BH₂⁶⁺ as a scalene triangle: a two-sided bound from Temple's inequality, with the next level bounded by Sturmians

An electron moves around these fixed nuclei, with positions (x, y, z) in bohr:
  1: charge 5 at (0, 0, 0)
  2: charge 1 at (0.15, −0.11, 0)
  3: charge 1 at (0.23, 0.02, 0)
E is the ground-state energy. In atomic units, without the constant repulsion between the nuclei, H = −∇²/2 + V, where V is the sum over the nuclei of −(charge)/(distance from the nucleus). Write Δ for ∇².
A variational calculation with many Gaussians gives E ≈ −20.342 (computed). It guides the search, but the proof does not rely on it. The task is to bound E from both sides, without a basis set. Proved bounds are rounded outwards at each step, and the window comes from the printed bounds.

Let E₁ be the next level among states that are even in z, as the lowest one is. On these states (H − E)(H − E₁) ≥ 0, as no level lies between. For a trial state with mean ⟨H⟩ < E₁ and variance σ² = ⟨H²⟩ − ⟨H⟩², that gives
  ⟨H⟩ − σ²/(E₁ − ⟨H⟩) ≤ E ≤ ⟨H⟩ (Temple's inequality).
E₁ may be replaced by a proved lower bound that is still above ⟨H⟩, but not by a variational estimate, which is too high. So first bound E₁ from below.

Let T = (k² − ∇²)/2. By the Birman–Schwinger principle, H has as many levels below −k²/2 as −kT⁻¹V has eigenvalues above k. For one nucleus of charge Z, that operator's eigenvalues are Z/n, and its eigenfunctions are the Sturmians of shell n, which are hydrogen-like orbitals that all have the exponent k. Keep the shells n ≤ N on each nucleus, and raise its other eigenvalues to Z/(N + 1). In the inner product ⟨f|T|g⟩, that gives
  −kT⁻¹V ≤ C + F,
where the number C is the sum of Z/(N + 1) over the nuclei, and F is the sum of Z(1/n − 1/(N + 1)) times the projection on each shell that is kept. F has finite rank, so its eigenvalues are those of a small matrix of the Sturmians' overlaps. These are polynomials times exponentials, such as (1 + kR) exp(−kR) for two 1s Sturmians a distance R apart. If C plus F's second largest eigenvalue on these states is at most k, then E₁ ≥ −k²/2. Each step tries one more shell on each group of nuclei, up to N = 3, and keeps the best if it gains enough. Here are the smallest such k, rounded up, as shells are added, where N is listed for the groups of nuclei {1}, {2} and {3}:
  N | size of the matrix | C | k | F's two largest eigenvalues | −k²/2, rounded down
  1, 1, 1 | 3 | 3.500 | 3.72 | 3.231, 0.217 | −7.0
One more step, not shown, raises the bound by less than 5% of its distance from the computed E, so it is not kept. At k = 3.72, the condition was verified in interval arithmetic, which proves E₁ ≥ −7.

Terms that are alike share a coefficient, and are written as sums:
  Σ is over all the nuclei
  Σ_A is over nucleus 1
  Σ_B is over nucleus 2
  Σ_C is over nucleus 3
  Σ_K is over the pair (2, 3), 0.15 apart
  Σ_L is over the pair (1, 2), 0.19 apart
  Σ_M is over the pair (1, 3), 0.23 apart
  Σ_T is over the triple (1, 2, 3)
Inside a sum, a, b and d are the electron's distances from the first, second and third nucleus. So |∇a| = 1 and Δa = 2/a, and c = ∇a·∇b is the cosine of the angle between the directions to the two nuclei. Also r² = x² + y² + z².

Now take ψ = P, with P a combination of Slater-like functions, so that Hψ = VP − ΔP/2. The variance is the mean square of Hψ/ψ − ⟨H⟩, the deviation of the local energy. The tables of regions show where that is large, but do not steer the search. Each round scans a fixed list of functions, with exponents and constants sized from the variational calculation, skipping any that are nearly combinations of those in use. Of the candidates that do not raise ⟨H⟩ too far, it keeps the one that gives the least σ². The others shown are sampled afterwards, favouring a low σ² or ⟨H⟩ but leaving out near-ties with the one kept. These rounds are only computed, and the last state is then treated rigorously.

Using the computed E, draw an exponent at random near 0.9√(−2E), and round it. Start with equal orbitals on all the nuclei, P = Σ(exp(−5.8a)).
Then ⟨H⟩ ≈ −18.3 and σ² ≈ 170. Temple's correction is about 170/11 ≈ 15.

Round 1. The variance comes from these regions:
  region | probability | share of σ² | mean deviation there
  within 0.05 of nucleus 1 | 1% | 14% | −47
  within 0.05 of nucleus 2 | 1% | 24% | 48
  within 0.05 of nucleus 3 | 1% | 28% | 60
  in between | 92% | 34% | −1
  over 0.5 from every nucleus | 5% | under 0.5% | within ±0.05
Some of the candidates have these Laplacians:
  f = Σ_A(exp(−5.8a)), Δf = Σ_A((33.64 − 11.6/a) exp(−5.8a)).
  f = y exp(−10√(0.2 + r²)), Δf = (100r²y/(0.2 + r²) + 10r²y/((0.2 + r²)√(0.2 + r²)) − 50y/√(0.2 + r²)) exp(−10√(0.2 + r²)).
  f = Σ_L(exp(−5.8a)/(0.5 + b)), Δf = Σ_L((−11.6/(a(0.5 + b)) + 33.64/(0.5 + b) − 2/(b(0.5 + b)²) + 11.6c/(0.5 + b)² + 2/(0.5 + b)³) exp(−5.8a)).
  f = Σ_L(exp(−5a − 5b)), Δf = Σ_L((−10/a − 10/b + 50 + 50c) exp(−5a − 5b)).
  f = Σ_M((b² − a²) exp(−10b)), Δf = Σ_M((20a²/b − 60b − 100a² + 40ac + 100b²) exp(−10b)).
  f = Σ_C(exp(−5.8a)), Δf = Σ_C((33.64 − 11.6/a) exp(−5.8a)).
With the coefficients that minimize σ² for each of the 90 candidates, the results include:
  function | its coefficient | ⟨H⟩ | σ²
  Σ_A(exp(−5.8a)) | 7.1 | −20.27 | 6.38
  y exp(−10√(0.2 + r²)) | no gain (meaning under about 1%)
  Σ_L(exp(−5.8a)/(0.5 + b)) | 4.5 | −20.11 | 31.1
  Σ_L(exp(−5a − 5b)) | no gain
  Σ_M((b² − a²) exp(−10b)) | 7.1 | −18.93 | 126
  Σ_C(exp(−5.8a)) | −0.59 | −18.98 | 139
Keep Σ_A(exp(−5.8a)). Rounded, P = Σ(exp(−5.8a)) + 7 Σ_A(exp(−5.8a)).
Then ⟨H⟩ ≈ −20.27 and σ² ≈ 6.4. Temple's correction is about 6.4/13 ≈ 0.49.

Round 2. The variance comes from these regions:
  region | probability | share of σ² | mean deviation there
  within 0.05 of nucleus 1 | 2% | 28% | 6
  within 0.05 of nucleus 2 | 1% | 5% | 2
  within 0.05 of nucleus 3 | under 0.5% | 13% | 9
  in between | 92% | 51% | −0.3
  over 0.5 from every nucleus | 5% | 3% | 1.8
Some of the candidates have these Laplacians:
  f = Σ_L((b² − a²) exp(−10b)), Δf = Σ_L((20a²/b − 60b − 100a² + 40ac + 100b²) exp(−10b)).
  f = exp(−10√(0.05 + r²)), Δf = (100r²/(0.05 + r²) + 10r²/((0.05 + r²)√(0.05 + r²)) − 30/√(0.05 + r²)) exp(−10√(0.05 + r²)).
  f = Σ_M(exp(−2.9a − 2.9b)/(a + b)), Δf = Σ_M((−5.8/(a(a + b)) − 5.8/(b(a + b)) + 16.82(1 + c)/(a + b) − 2/(a(a + b)²) − 2/(b(a + b)²) + 11.6(1 + c)/(a + b)² + 4(1 + c)/(a + b)³) exp(−2.9a − 2.9b)).
  f = Σ_L(b exp(−5.8a)), Δf = Σ_L((2/b − 11.6b/a + 33.64b − 11.6c) exp(−5.8a)).
  f = Σ_M(b exp(−5.8a)), Δf = Σ_M((2/b − 11.6b/a + 33.64b − 11.6c) exp(−5.8a)).
  f = Σ_M((a − b) exp(−5.8a)), Δf = Σ_M((2/a − 11.6(a − b)/a − 2/b + 11.6(c − 1) + 33.64(a − b)) exp(−5.8a)).
  f = Σ_L(a exp(−5.8b)), Δf = Σ_L((2/a − 11.6a/b + 33.64a − 11.6c) exp(−5.8b)).
With the coefficients that minimize σ² for each of the 89 candidates, the results include:
  function | its coefficient | ⟨H⟩ | σ²
  Σ_L((b² − a²) exp(−10b)) | 5.1 | −20.27 | 5.53
  exp(−10√(0.05 + r²)) | 7.1 | −20.28 | 3.40
  Σ_M(exp(−2.9a − 2.9b)/(a + b)) | no gain
  Σ_L(b exp(−5.8a)) | −2.2 | −20.32 | 5.45
  Σ_M(b exp(−5.8a)) | −2.3 | −20.32 | 5.54
  Σ_M((a − b) exp(−5.8a)) | 6.7 | −20.28 | 2.22
  Σ_L(a exp(−5.8b)) | −0.64 | −20.28 | 6.23
Keep Σ_M((a − b) exp(−5.8a)). Rounded, P = Σ(exp(−5.8a)) + 13 Σ_A(exp(−5.8a)) + 7 Σ_M((a − b) exp(−5.8a)).
Then ⟨H⟩ ≈ −20.28 and σ² ≈ 2.2. Temple's correction is about 2.2/13 ≈ 0.17.

Round 3. The variance comes from these regions:
  region | probability | share of σ² | mean deviation there
  within 0.05 of nucleus 1 | 2% | 1% | −0.9
  within 0.05 of nucleus 2 | 1% | 11% | −6
  within 0.05 of nucleus 3 | under 0.5% | 14% | 6
  in between | 92% | 66% | −0.1
  over 0.5 from every nucleus | 5% | 8% | 1.8
Some of the candidates have these Laplacians:
  f = Σ_L((a² − b²) exp(−10a)), Δf = Σ_L((−60a + 20b²/a + 100a² − 100b² + 40bc) exp(−10a)).
  f = Σ_A(a exp(−10a)), Δf = Σ_A((2/a − 40 + 100a) exp(−10a)).
  f = Σ_L(exp(−5.8a − 2.9b)), Δf = Σ_L((−11.6/a − 5.8/b + 8.41(5 + 4c)) exp(−5.8a − 2.9b)).
  f = Σ_B(a² exp(−20a)), Δf = Σ_B((6 − 120a + 400a²) exp(−20a)).
With the coefficients that minimize σ² for each of the 88 candidates, the results include:
  function | its coefficient | ⟨H⟩ | σ²
  Σ_L(b exp(−5.8a)) | −4.7 | −20.336 | 0.675
  Σ_L((a² − b²) exp(−10a)) | 12 | −20.291 | 1.85
  Σ_A(a exp(−10a)) | 0.99 | −20.284 | 2.19
  Σ_L(exp(−5.8a − 2.9b)) | 2.8 | −20.323 | 0.837
  Σ_B(a² exp(−20a)) | no gain
Keep Σ_L(b exp(−5.8a)). Rounded, P = Σ(exp(−5.8a)) + 15.5 Σ_A(exp(−5.8a)) + 8 Σ_M((a − b) exp(−5.8a)) − 4.7 Σ_L(b exp(−5.8a)).
Then ⟨H⟩ ≈ −20.335 and σ² ≈ 0.69. Temple's correction is about 0.69/13 ≈ 0.053.

Round 4. The variance comes from these regions:
  region | probability | share of σ² | mean deviation there
  within 0.05 of nucleus 1 | 2% | 12% | 1.0
  within 0.05 of nucleus 2 | 1% | 3% | −1.6
  within 0.05 of nucleus 3 | under 0.5% | 31% | 5
  in between | 93% | 52% | −0.1
  over 0.5 from every nucleus | 4% | 2% | 0.5
Some of the candidates have these Laplacians:
  f = Σ_M(exp(−5.8a)/(0.2 + b)), Δf = Σ_M((−11.6/(a(0.2 + b)) + 33.64/(0.2 + b) − 2/(b(0.2 + b)²) + 11.6c/(0.2 + b)² + 2/(0.2 + b)³) exp(−5.8a)).
  f = exp(−5.8√(0.05 + r²)), Δf = (33.64r²/(0.05 + r²) + 5.8r²/((0.05 + r²)√(0.05 + r²)) − 17.4/√(0.05 + r²)) exp(−5.8√(0.05 + r²)).
  f = Σ_L((a + b) exp(−2.9a − 2.9b)), Δf = Σ_L((2/a − 5.8(a + b)/a + 2/b − 5.8(a + b)/b − 11.6(1 + c) + 16.82(1 + c)(a + b)) exp(−2.9a − 2.9b)).
  f = r² exp(−5.8√(0.2 + r²)), Δf = (6 + 33.64r⁴/(0.2 + r²) + 5.8r⁴/((0.2 + r²)√(0.2 + r²)) − 40.6r²/√(0.2 + r²)) exp(−5.8√(0.2 + r²)).
With the coefficients that minimize σ² for each of the 87 candidates, the results include:
  function | its coefficient | ⟨H⟩ | σ²
  Σ_M(exp(−5.8a)/(0.2 + b)) | −0.28 | −20.337 | 0.374
  exp(−5.8√(0.05 + r²)) | 2.3 | −20.340 | 0.327
  Σ_L((a + b) exp(−2.9a − 2.9b)) | 1.5 | −20.333 | 0.565
  r² exp(−5.8√(0.2 + r²)) | −3.5 | −20.337 | 0.648
Keep exp(−5.8√(0.05 + r²)). Rounded, P = Σ(exp(−5.8a)) + 15 Σ_A(exp(−5.8a)) + 5 Σ_M((a − b) exp(−5.8a)) − 6.6 Σ_L(b exp(−5.8a)) + 2.3 exp(−5.8√(0.05 + r²)).
Then ⟨H⟩ ≈ −20.339 and σ² ≈ 0.33. Temple's correction is about 0.33/13 ≈ 0.025.

Round 5. The variance comes from these regions:
  region | probability | share of σ² | mean deviation there
  within 0.05 of nucleus 1 | 2% | 13% | 0.3
  within 0.05 of nucleus 2 | 1% | 5% | −0.3
  within 0.05 of nucleus 3 | under 0.5% | 15% | 1.1
  in between | 93% | 66% | −0.02
  over 0.5 from every nucleus | 4% | 1% | 0.24
Some of the candidates have these Laplacians:
  f = Σ_K(ab exp(−10a − 10b)), Δf = Σ_K((2a/b + 2b/a − 20a(2 + c) − 20b(2 + c) + 2c + 200ab(1 + c)) exp(−10a − 10b)).
  f = Σ_K((b² − a²) exp(−20b)), Δf = Σ_K((40a²/b − 120b − 400a² + 80ac + 400b²) exp(−20b)).
With the coefficients that minimize σ² for each of the 85 candidates, the results include:
  function | its coefficient | ⟨H⟩ | σ²
  Σ_K(ab exp(−10a − 10b)) | 41 | −20.3406 | 0.182
  Σ_K((b² − a²) exp(−20b)) | 3.5 | −20.3398 | 0.226
  Σ_M(exp(−5.8a)/(0.2 + b)) | −0.12 | −20.3397 | 0.309
  Σ_T((a + b + d) exp(−2a − 2b − 2d)) | no gain
Keep Σ_K(ab exp(−10a − 10b)). Rounded, P = Σ(exp(−5.8a)) + 13 Σ_A(exp(−5.8a)) + 4 Σ_M((a − b) exp(−5.8a)) − 5.8 Σ_L(b exp(−5.8a)) + 2 exp(−5.8√(0.05 + r²)) + 40 Σ_K(ab exp(−10a − 10b)).
Then ⟨H⟩ ≈ −20.341 and σ² ≈ 0.18. Temple's correction is about 0.18/13 ≈ 0.014.
One more round finds a smaller σ², but it is below the search's preset floor on σ², so that state is not kept, and the search stops.

For the last state kept, integration with interval arithmetic on boxes, with separate bounds at the nuclei and far away, gives −20.3417 ≤ ⟨H⟩ ≤ −20.3394 and σ² ≤ 0.185. Temple's correction is at most 0.185/13.3 ≤ 0.0140, which proves −20.3557 ≤ E ≤ −20.3394, a window of 0.016.